A bulk donor with Rashba coupling, in a Zeeman field

In effective atomic units, H = ½p² + (σ_xp_y − σ_yp_x) − 0.2σ_z − 1/r, with Pauli matrices σ. Enclose E, the lowest level with J_z = L_z + σ_z/2 = −1/2 and even parity in z, in the 3D continuum.

Bounds, including intermediate ones, are rounded outwards (lower ones down, upper ones up), and each ε up to which W ≥ 0 is proved is rounded down. Gaps and percentages come from the printed numbers.

Without the attraction, H₀ has the lowest band ½p² − √(p_y² + p_x² + 0.2²). At its minimum the spin makes an angle with the field whose cosine is 0.2, and the energy is E₀ = −1²/2 − 0.2²/2 = −0.52.

Absorbing the coupling into a matrix gauge field costs at most (1 + 1)/2, so the diamagnetic inequality gives E ≥ −0.5 − 1 − 0.2 = −1.7. Giving 0.25p² to the attraction puts its lowest level in this sector, n = 1, at −0.5/0.5. Then the band of H₀ − 0.25p² starts at −1²/1 − 0.5·0.2²/2 = −1.01. Together, E ≥ −2.0100. From above, the trial function e^(−λr) with nℓ, m, spin = 1s, 0, ↓ has ⟨H⟩ = 0.5λ² − λ + 0.2, and λ = 1 gives E ≤ −0.3.

To prove E ≥ ε, show that H − ε has no negative eigenvalue. For a share t of the kinetic energy, write H − ε = [t(p² + λ²)/2 − 1/r] + W. The bracket is diagonal in the Sturmians, which are Coulomb functions with the common exponent λ and ⟨1/r⟩ = 1. Its entries are tλn − 1, with n = radial nodes + ℓ + 1, so only the first few are negative. If W ≥ 0, then W ≥ WP(PWP)⁻¹PW for any projector P (Aronszajn), and with P on a few Sturmians that leaves a finite matrix. For one function φ, with w = ⟨s, Wφ⟩ on each Sturmian s, the determinant changes sign, so that one negative eigenvalue is lifted, if ⟨φ, Wφ⟩ + Σw²/(tλn − 1) < 0. Sturmians left out of a table have w = 0.

Take t = 0.38, λ = 1.8 and ε = −1.44. Then the band of H₀ − 0.19p² starts at −1²/1.24 − 0.62·0.2²/2 ≥ −0.81886. That is at least ε + tλ²/2 = −0.8244, so W ≥ 0. For the single Sturmian φ with nℓ, m, spin = 1s, 0, ↓,
  Wφ = [1.116/r − 0.18 + (σ_xp_y − σ_yp_x) − 0.2σ_z]φ.
The table has each operator's element between s and φ at λ = 1. By scaling, w is their sum with the weights −0.18/1.8 = −0.1, 1 and −0.2/1.8 ≈ −0.11111, plus 1.116 for s = φ.
s (nℓ, m, spin) | overlap | σ_xp_y − σ_yp_x | σ_z | w | tλn − 1 | w²/(tλn − 1)
1s, 0, ↓ | 1 | 0 | −1 | 1.127 | −0.316 | −4.019
2s, 0, ↓ | −√2/2 | 0 | √2/2 | −0.007856 | 0.368 | 1.7e-4
2p, −1, ↑ | 0 | −1 | 0 | −1.000 | 0.368 | 2.717
The last column and ⟨φ, Wφ⟩ = 1.127 add up to −0.17 < 0. That lifts the bracket's only negative entry, so E ≥ −1.44.

A mixture φ = Σ c·s does better, at t = 0.36, λ = 1.5 and ε = −1.212. Then the band of H₀ − 0.18p² starts at −1²/1.28 − 0.64·0.2²/2 = −0.79405. That covers ε + tλ²/2 = −0.807. With ⟨X⟩ for ⟨s, Xφ⟩ at λ = 1.5,
  w = ⟨s, Wφ⟩ = 0.96·n·c + 0.087⟨1⟩ + ⟨σ_xp_y − σ_yp_x⟩ − 0.2⟨σ_z⟩.
s (nℓ, m, spin) | c | ⟨1⟩ | ⟨σ_xp_y − σ_yp_x⟩ | ⟨σ_z⟩ | w | tλn − 1 | w²/(tλn − 1)
1s, 0, ↓ | 20 | 12.862 | −12.000 | −12.862 | 10.891 | −0.46 | −257.86
2s, 0, ↓ | 1 | −7.2783 | 0 | 7.2783 | −0.16887 | 0.08 | 0.356
2p, −1, ↑ | 12 | 16.00000 | −22.21034 | 16.00000 | −0.97834 | 0.08 | 11.964
3s, 0, ↓ | −1 | −2.8165 | 6.9282 | 2.8165 | 3.2399 | 0.62 | 16.931
3p, −1, ↑ | 0 | −8.00000 | −1.41421 | −8.00000 | −0.51021 | 0.62 | 0.420
3d, 0, ↓ | 2 | 4.0000 | −9.7980 | −4.0000 | −2.8900 | 0.62 | 13.471
4s, 0, ↓ | 0 | 1.1547 | 0 | −1.1547 | 0.33140 | 1.16 | 0.0947
4p, −1, ↑ | 0 | 0 | 2.3421 | 0 | 2.3421 | 1.16 | 4.7288
4d, 0, ↓ | 0 | −1.6330 | 0 | 1.6330 | −0.46867 | 1.16 | 0.189
4f, −1, ↑ | 0 | 0 | −3.7947 | 0 | −3.7947 | 1.16 | 12.414
Here Σ cw = 196.9 and the last column sums to −197.3. Their total is negative, so E ≥ −1.212.

Now P takes all Sturmians with n ≤ N. The upper bound is Rayleigh–Ritz's in the same shells, with its own λ, and both are checked in interval arithmetic.
N | functions | λ | t | lower | upper | gap/binding | seconds, given λ
1 | 1 | 1.7 | 0.4 | −1.43 | −0.30 | 1.7 | 0.01
2 | 3 | 1.6 | 0.36 | −1.272 | −1.07 | 0.30 | 0.009
3 | 6 | 1.5 | 0.36 | −1.206 | −1.161 | 0.067 | 0.009
5 | 15 | 1.5 | 0.356 | −1.19016 | −1.1885 | 0.0025 | 0.01
7 | 28 | 1.5 | 0.355 | −1.189647 | −1.189595 | 7.8e-5 | 0.01
10 | 55 | 1.5 | 0.35 | −1.18963129 | −1.18963104 | 3.7e-7 | 0.01
The binding energy obeys 0.66963104 ≤ E₀ − E ≤ 0.66963129, and relative gaps use its lower end. The earlier lower bounds fall short of the best upper one by 76% (diamagnetic inequality), 123% (shared kinetic energy), 37% (one-function projection) and 3.3% (mixture).

Perturbation theory from −1/2 adds 0.2 at first order, and −1 (ℓ = 1) at second order. Its total, −1.300, is below the best lower bound by 16% of the binding energy.

Keeping only the lowest angular momenta, at N = 7 and the same λ, with t searched afresh:
max ℓ | its weight in ψ at N = 10 (uncertified) | lower | upper
0 | 0.4898 | −1.43 | −0.29
1 | 0.4452 | −1.259 | −1.112
2 | 0.0480 | −1.202 | −1.171
3 | 0.0148 | −1.1921 | −1.1868
4 | 0.0018 | −1.18997 | −1.18905

At N = 7 and λ = 1.5, a small t leaves more Sturmians with tλn < 1, and a large t makes W ≥ 0 fail sooner:
t | 1/(tλ) | W ≥ 0 is proved up to ε = | lower
0.04 | 16.7 | −0.5851 | none found
0.09 | 7.41 | −0.6690 | −1.1941
0.2 | 3.33 | −0.8660 | −1.18975
0.355 | 1.88 | −1.1875 | −1.189647
0.67 | 0.995 | −2.2756 | −2.28

The best Ritz function's moments (uncertified), with the first trial's in brackets, are ⟨1/r⟩ ≈ 1.12 (1.00), ⟨r⟩ ≈ 1.30 (1.50), ⟨σ_xp_y − σ_yp_x⟩ ≈ −1.30 (0) and ⟨σ_z⟩ ≈ −0.0793 (−1.00).

Other levels, bounded the same way:
sector | level | lower | upper | level − E ≥ | ≤
J_z = 1/2, even in z | 1 | −1.29025 | −1.29022 | −0.10062 | −0.10058
J_z = 3/2, even in z | 1 | −0.88442 | −0.88441 | 0.30521 | 0.30523
J_z = −3/2, even in z | 1 | −0.85727 | −0.85726 | 0.33236 | 0.33238

The sector's lowest level of H + gσ_z is concave in g, and its slope is the mean ⟨σ_z⟩. So the chords between lower bounds at ±g and E ≤ −1.18963104 enclose that mean.
g | lower at g | lower at −g | mean ≥ | ≤
0.06 | −1.19601368 | −1.18651938 | −0.107 | −0.051
0.006 | −1.19012316 | −1.18917214 | −0.0821 | −0.0764
0.0006 | −1.18967900 | −1.18958390 | −0.0800 | −0.0785